The anatomy of a DQG certificate for doublet MnC at 3.1 Å, (11e, 10o)

The bond is stretched from 1.55 to 3.1 Å. H is the Coulomb Hamiltonian of 11 electrons in the 10 natural orbitals of a ²A₂ CASSCF/cc-pVDZ solution, with 10 inner orbitals (6 a₁, 2 b₁, 2 b₂) kept full. This finite model is defined by its integrals in double precision, and its lower bounds say nothing about the continuum.

Orbitals (C2v labels; main atomic weights):
1 (a₁): C 2sσ
2 (a₁): σ; Mn 3d 55%, C 2p 33%
3 (b₁), 4 (b₂): π; Mn 3d 53%, C 2p 46%
5 (a₁): mixed σ; Mn 4s 83%, C 2p 8%
6 (a₁), 7 (a₂): Mn 3dδ
8 (b₁), 9 (b₂): π*; C 2p 51%, Mn 3d 46%
10 (a₁): σ*; Mn 3d 45%, C 2p 41%, non-valence 12%

The determinant Φ with occupations |2002212020⟩ and unpaired spins up lies at −1187.0666 hartree. E is H's lowest doublet eigenvalue, in millihartree (mEh) from there, and −E will be called the correlation energy. Which spin and symmetry blocks of the D, Q and G conditions carry the lower bound, and which squares hold its slack?

Energy bounds are rounded outwards (lower ones down, upper ones up). The gaps and percentages that follow come from the printed numbers, except the channels' shares in Φ and Ψ, which are rounded to add up to 100%.

⟨H⟩ is linear in the one- and two-electron density matrices (the moments), so its minimum under conditions that every state obeys is a lower bound, here certified in interval arithmetic. The minimizing moments are called the optimum. With annihilators a, occupations n = a†a and their total N, ⟨B†B⟩ ≥ 0 for any linear combination B of monomials aa (D), a†a† (Q) or a†a (G). For aaa (T1) or a†aa (T2), the three-electron terms cancel in ⟨B†B + BB†⟩ ≥ 0. T2′ is ⟨B†B + CC†⟩ ≥ 0, where C is of type a†aa and B adds single annihilators to it. The moments are averaged over the doublet (Φ's and Ψ's below, too), and obey the sum rules ⟨S²⟩ = 3/4 and ⟨X(N − 11)⟩ = 0 for X = 1 or a†a. So the 11 electrons form 35/2 singlet and 75/2 triplet pairs, and the 9 holes 12 and 24. The singlet operators are P(p,q) = (a_p↑a_q↓ + a_q↑a_p↓)/√2, P(p,p) = a_p↑a_p↓ and C(p,q) = (a†_p↑a_q↑ + a†_p↓a_q↓)/√2, and the triplets are represented by R(p,q) = a_p↑a_q↑ and M(p,q) = a†_p↑a_q↓. Each condition thus splits into a singlet and a triplet channel, which are matrices with a row for each operator.

Full CI (6,884 ²A₂ functions) gives a state Ψ with the leading weights |2111111111⟩ 0.071, |2211111110⟩ 0.061, |2112111101⟩ 0.054, |2121111011⟩ 0.054, |2222111000⟩ 0.050, |2212111100⟩ 0.044 and occupations 2.000, 1.138, 1.069, 1.069, 1.000, 1.000, 1.000, 0.932, 0.932, 0.862. By symmetry Φ has no weight in it, so the correlation energy here includes a change of configuration. Ψ proves E ≤ −437.66 and is numerically exact, so a lower bound's gap to that is its own slack. DQG gives E ≥ −474.3 in 0.4 s, a gap of 36.64 mEh, or 8.4% of the correlation energy.

The multipliers found write H − L = Σ w B†B, with L the bound and w ≥ 0 in mEh, up to the sum rules and the spin average. So in Φ the squares add up to −L = 474.3 mEh. These are the largest, with the leading terms of each normalized B (all such details are uncertified).
block | terms of B that annihilate Φ | its other terms | w | ⟨B†B⟩ in Φ | product
G singlet A₁ | −0.30 C(10,10) + 0.30 C(2,10) − 0.30 C(2,2) + … | 0.53 C(6,6) + 0.53 C(7,7) − 0.10 C(5,5) − 0.10 C(4,4) + … | 84.3 | 0.53 | 44.7
G singlet A₁ | −0.34 C(6,10) + 0.34 C(6,2) − 0.27 C(3,8) + … | 0.38 C(2,6) − 0.35 C(10,6) − 0.26 C(4,4) − 0.25 C(9,9) + … | 67.6 | 0.66 | 44.6
Q singlet A₁ | 0.86 P†(1,1) − 0.21 P†(1,2) − 0.21 P†(1,5) + … | 0.15 P†(3,8) + 0.13 P†(2,10) + 0.12 P†(8,8) + 0.11 P†(3,3) + 0.10 P†(10,10) + … | 498 | 0.082 | 40.8
D singlet A₁ | 0.48 P(3,8) + 0.38 P(8,8) + 0.35 P(3,3) + … | 0.48 P(4,9) + 0.38 P(9,9) + 0.35 P(4,4) + … | 77.2 | 0.50 | 38.6
That is 36% of the sum.

In Ψ they add up to the gap, and the bound would be exact if every B annihilated Ψ. These are the largest there.
block | terms of B that annihilate Φ | its other terms | w | ⟨B†B⟩ in Ψ | product
G triplet A₁ | 0.62 M(1,1) + 0.27 M(3,3) + 0.27 M(4,4) + … | 0.21 M(6,6) + … | 507 | 0.028 | 14.2
G singlet A₁ | 0.36 C(3,8) + 0.36 C(4,9) + 0.33 C(2,10) + … | −0.32 C(6,6) − 0.32 C(7,7) + 0.32 C(1,1) + 0.06 C(5,5) + 0.05 C(2,5) + … | 1936 | 0.0055 | 10.6
G triplet A₁ | 0.60 M(1,1) − 0.32 M(1,2) − 0.29 M(1,5) + … | −0.17 M(6,6) − 0.03 M(2,1) + … | 223 | 0.022 | 4.91
That is 81% of the sum.

Each channel's share of those two sums, over all its squares before rounding, and the bound without it:
channel | rows | in Φ | in Ψ | E ≥ without it | factor on the gap
D singlet | 55 | 18% | 2% | −485.7 | ×1.31
D triplet | 45 | < 1% | < 1% | −474.3 | ×1.00
Q singlet | 55 | 29% | 2% | −524.2 | ×2.36
Q triplet | 45 | < 1% | < 1% | −474.3 | ×1.00
G singlet | 100 | 50% | 39% | −5845 | ×148
G triplet | 100 | 3% | 57% | −510.7 | ×1.99

Without the G singlet, the optimum violates G, for example on orbitals 3, 4 [π] and 8, 9 [π*]. Take B₁ = a†₄↓a₉↓ and B₂ = a†₃↑a₈↑.
rounded mean of | Ψ | optimum
B₁†B₁ = (1−n₄↓)n₉↓ = n₉↓ − n₄↓n₉↓ | 0.334 | 0.134
B₂†B₂ = (1−n₃↑)n₈↑ = n₈↑ − n₃↑n₈↑ | 0.334 | 0.134
B₁†B₂ = a†₉↓a₄↓a†₃↑a₈↑ = −a†₃↑a†₉↓a₈↑a₄↓ | −0.099 | −0.361
In the last column the cross term's size exceeds the Cauchy–Schwarz limit √(0.134×0.134) = 0.134. For B = B₁ + B₂, ⟨B†B⟩ = 0.134 + 0.134 − 2×0.361 = −0.454, against 0.470 in Ψ.

Without the Q singlet, the optimum violates Q, for example on orbitals 1 [C 2sσ], 4 [π] and 9 [π*]. Take B₁ = a†₉↑a†₉↓, B₂ = a†₄↑a†₄↓ and B₃ = a†₁↑a†₁↓.
rounded mean of | Ψ | optimum
B₁†B₁ = (1−n₉↑)(1−n₉↓) = 1 − n₉↑ − n₉↓ + n₉↑n₉↓ | 0.337 | 0.373
B₂†B₂ = (1−n₄↑)(1−n₄↓) = 1 − n₄↑ − n₄↓ + n₄↑n₄↓ | 0.268 | 0.259
B₃†B₃ = (1−n₁↑)(1−n₁↓) = 1 − n₁↑ − n₁↓ + n₁↑n₁↓ | 0.000 | 0.045
B₁†B₂ = a₉↓a₉↑a†₄↑a†₄↓ = a†₄↑a†₄↓a₉↓a₉↑ | −0.301 | −0.279
B₁†B₃ = a₉↓a₉↑a†₁↑a†₁↓ = a†₁↑a†₁↓a₉↓a₉↑ | −0.003 | −0.109
B₂†B₃ = a₄↓a₄↑a†₁↑a†₁↓ = a†₁↑a†₁↓a₄↓a₄↑ | 0.002 | −0.070
For B = B₁ + B₂ + B₃, the last column gives ⟨B†B⟩ = 0.373 + 0.259 + 0.045 − 2×0.279 − 2×0.109 − 2×0.070 = −0.239, against 0.001 in Ψ.

Without the G triplet, the optimum violates G, for example on orbitals 8, 9 [π*]. Take B₁ = a†₉↑a₉↓ and B₂ = a†₈↑a₈↓.
rounded mean of | Ψ | optimum
B₁†B₁ = (1−n₉↑)n₉↓ = n₉↓ − n₉↑n₉↓ | 0.197 | 0.017
B₂†B₂ = (1−n₈↑)n₈↓ = n₈↓ − n₈↑n₈↓ | 0.197 | 0.017
B₁†B₂ = a†₉↓a₉↑a†₈↑a₈↓ = a†₈↑a†₉↓a₉↑a₈↓ | −0.034 | −0.176
In the last column the cross term's size exceeds the Cauchy–Schwarz limit √(0.017×0.017) = 0.017. For B = B₁ + B₂, ⟨B†B⟩ = 0.017 + 0.017 − 2×0.176 = −0.318, against 0.326 in Ψ.

Without the D singlet, the optimum violates D, for example on orbitals 3 [π] and 8 [π*]. Take B₁ = a₃↓a₃↑ and B₂ = a₈↓a₈↑.
rounded mean of | Ψ | optimum
B₁†B₁ = n₃↑n₃↓ | 0.337 | 0.363
B₂†B₂ = n₈↑n₈↓ | 0.268 | 0.241
B₁†B₂ = a†₃↑a†₃↓a₈↓a₈↑ | −0.301 | −0.313
For B = B₁ + B₂, the last column gives ⟨B†B⟩ = 0.363 + 0.241 − 2×0.313 = −0.022, against 0.003 in Ψ.

Dropping a single symmetry block of G gives these lower bounds, and factors on the gap.
symmetry | rows | singlet | triplet
A₁ | 34 | −5845 (×148) | −510.6 (×1.99)
A₂ | 18 | −523.0 (×2.33) | −474.3 (×1.00)
B₁ | 24 | −525.7 (×2.40) | −474.3 (×1.00)
B₂ | 24 | −525.7 (×2.40) | −474.3 (×1.00)

Adding three-index channels to DQG, one at a time:
added | rows | E ≥ | gap closed | seconds
T1 doublet | 330 | −467.8 | 18% | 1.0
T1 quartet | 120 | −473.8 | 1.4% | 0.5
T2′ doublet | 1010 | −445.48 | 79% | 7.0
T2′ quartet | 450 | −458.2 | 44% | 1.3
all four | 1910 | −444.57 | 81% | 9.6